Temple and Lehmann bounds for a Klapisch-type model potential in the s wave

In the continuum in three dimensions, H = −½∇² + V(r) in atomic units, with V(r) = −(1 + 18e^(−4r) + 10r e^(−2r))/r. Bound the lowest level E with ℓ = 0, using N-term polynomials in r times r e^(−17.5r) or in r² times r e^(−100r²) as reduced radial functions. Errors are relative to the binding energy.

Bounds are rounded outwards (lower ones down, upper ones up), and Temple's parameter ρ is rounded down. Errors and the gap come from the printed numbers; errors marked "under" are worst cases, rounded up.

Temple's bound, E ≥ ⟨H⟩ − σ²/(ρ − ⟨H⟩) with σ² = ⟨H²⟩ − ⟨H⟩², follows from (H − E)(H − ρ) ≥ 0. It needs a ρ above ⟨H⟩ and no higher than the rest of this sector's spectrum. Interval arithmetic shows V ≥ −19/r. That Coulomb potential, a constant plus ½[−b/r] with b = 38, adds ½[−b²/(2n + 2)²] to that constant for n nodes. It therefore has its second level at ½[−(38/4)²] ≈ −45.13, so take ρ = −46. For reference, node counting gives −127.133731 < E < −127.133730. The tables give the N-term Ritz upper bound, that state's variance and Temple bound, and Lehmann's lower bound. Brackets give errors from the middle of the node count's interval.

For u = r e^(−17.5r), Hu/u = 16.5/r − 153.125 − 10e^(−2r) − 18e^(−4r)/r. ⟨1/r⟩ = 35/2 = 17.5, ⟨e^(−2r)⟩ = 42875/50653 ≈ 0.84644542 and ⟨e^(−4r)/r⟩ = 42875/3042 ≈ 14.094346, so ⟨H⟩ ≈ −126.53768. The square is 272.25/r² − 5053.125/r + 23447.265625 − 330e^(−2r)/r + 3062.5e^(−2r) − 594e^(−4r)/r² + 5512.5e^(−4r)/r + 100e^(−4r) + 360e^(−6r)/r + 324e^(−8r)/r², so ⟨H²⟩ ≈ 166753.1250 − 88429.6875 + 23447.2656 − 5167.5493 + 2592.2391 − 326509.6154 + 77695.0814 + 72.2787 + 4591.0173 + 161529.0698 ≈ 16573.22 and σ² ≈ 561.44. Temple subtracts 561.44/80.538 ≈ 6.971.
With u normalized and ru added, the matrices of 1, H and H² are S ≈ [[1, 0.0857143], [0.0857143, 0.00979592]], H ≈ [[−126.538, −10.3215], [−10.3215, −0.660692]] and G ≈ [[16573.2, 1660.05], [1660.05, 335.792]]. From the unrounded entries, Ritz's equation is λ² + 53.430046λ − 9363.2517 ≈ 0. Lehmann's bound, the best Temple bound in the span, is the root below ρ of det(G − ρH − λ(H − ρS)), here λ² − 493.72165λ − 79056.823 ≈ 0.
N | Ritz | its σ² | its Temple bound | Lehmann
1 | −126.53 (0.47%) | 561.4 | −133.6 (5.1%) | −133.6 (5.1%)
2 | −127.099 (0.027%) | 59.2 | −127.83 (0.55%) | −127.31 (0.14%)
3 | −127.13284 (0.00070%) | 2.43 | −127.163 (0.023%) | −127.1390 (0.0041%)
4 | −127.133697 (0.000026%) | 0.122 | −127.1353 (0.0012%) | −127.13395 (0.00017%)
6 | −127.1337307 (under 6×10⁻⁷%) | 0.000351 | −127.1337351 (3.6×10⁻⁶%) | −127.1337313 (under 2×10⁻⁶%)
At N = 6 (0.1 s), the Ritz state's innermost 1% of probability carries 86% of σ², and its outermost 1% carries 2%.

For u = r e^(−100r²), Hu/u = −1/r + 300 − 20000r² − 10e^(−2r) − 18e^(−4r)/r. ⟨1/r⟩ = 20√2/√π ≈ 15.957691, ⟨r²⟩ = 3/400 = 0.0075, ⟨e^(−2r)⟩ ≈ 0.85441869 and ⟨e^(−4r)/r⟩ ≈ 12.523773, so ⟨H⟩ ≈ −99.9298. The square is 1/r² − 600/r + 90000 + 40000r − 12000000r² + 400000000r⁴ + 20e^(−2r)/r − 6000e^(−2r) + 400000r²e^(−2r) + 36e^(−4r)/r² − 10800e^(−4r)/r + 100e^(−4r) + 720000r e^(−4r) + 360e^(−6r)/r + 324e^(−8r)/r², so ⟨H²⟩ ≈ 400.0 − 9574.6 + 90000.0 + 3191.5 − 90000.0 + 37500.0 + 282.2 − 5126.5 + 2430.7 + 12362.1 − 135256.7 + 73.3 + 39806.2 + 4018.2 + 96753.4 ≈ 46860 and σ² ≈ 36870. Temple subtracts 36870/53.93 ≈ 683.7.
Adding r²u gives S ≈ [[1, 0.0075], [0.0075, 0.00009375]], H ≈ [[−99.9298, −0.760713], [−0.760713, −0.00027457]] and G ≈ [[46859.8, 166.884], [166.884, 2.9309]]. From the unrounded entries, Ritz's equation is λ² − 47.1387λ − 14699.9 ≈ 0. Lehmann's is λ² + 314.739λ − 271236 ≈ 0.
N | Ritz | its σ² | its Temple bound | Lehmann
1 | −99.9 (21%) | 36870 | −784 (517%) | −784 (517%)
2 | −99.9 (21%) | 36400 | −776 (510%) | −702 (452%)
3 | −115.3 (9.3%) | 34680 | −616 (385%) | −479 (277%)
4 | −115.8 (8.9%) | 36150 | −634 (399%) | −470 (270%)
6 | −120.3 (5.4%) | 36100 | −607 (377%) | −412 (224%)
8 | −122.3 (3.8%) | 35650 | −590 (364%) | −386 (204%)
At N = 8 (2.7 s), the Ritz state's innermost 1% of probability carries 82% of σ², and its outermost 1% carries 1%.

With ρ = −46, the tables give at best −127.1337313 ≤ E ≤ −127.1337307, a gap of 4.7×10⁻⁷%.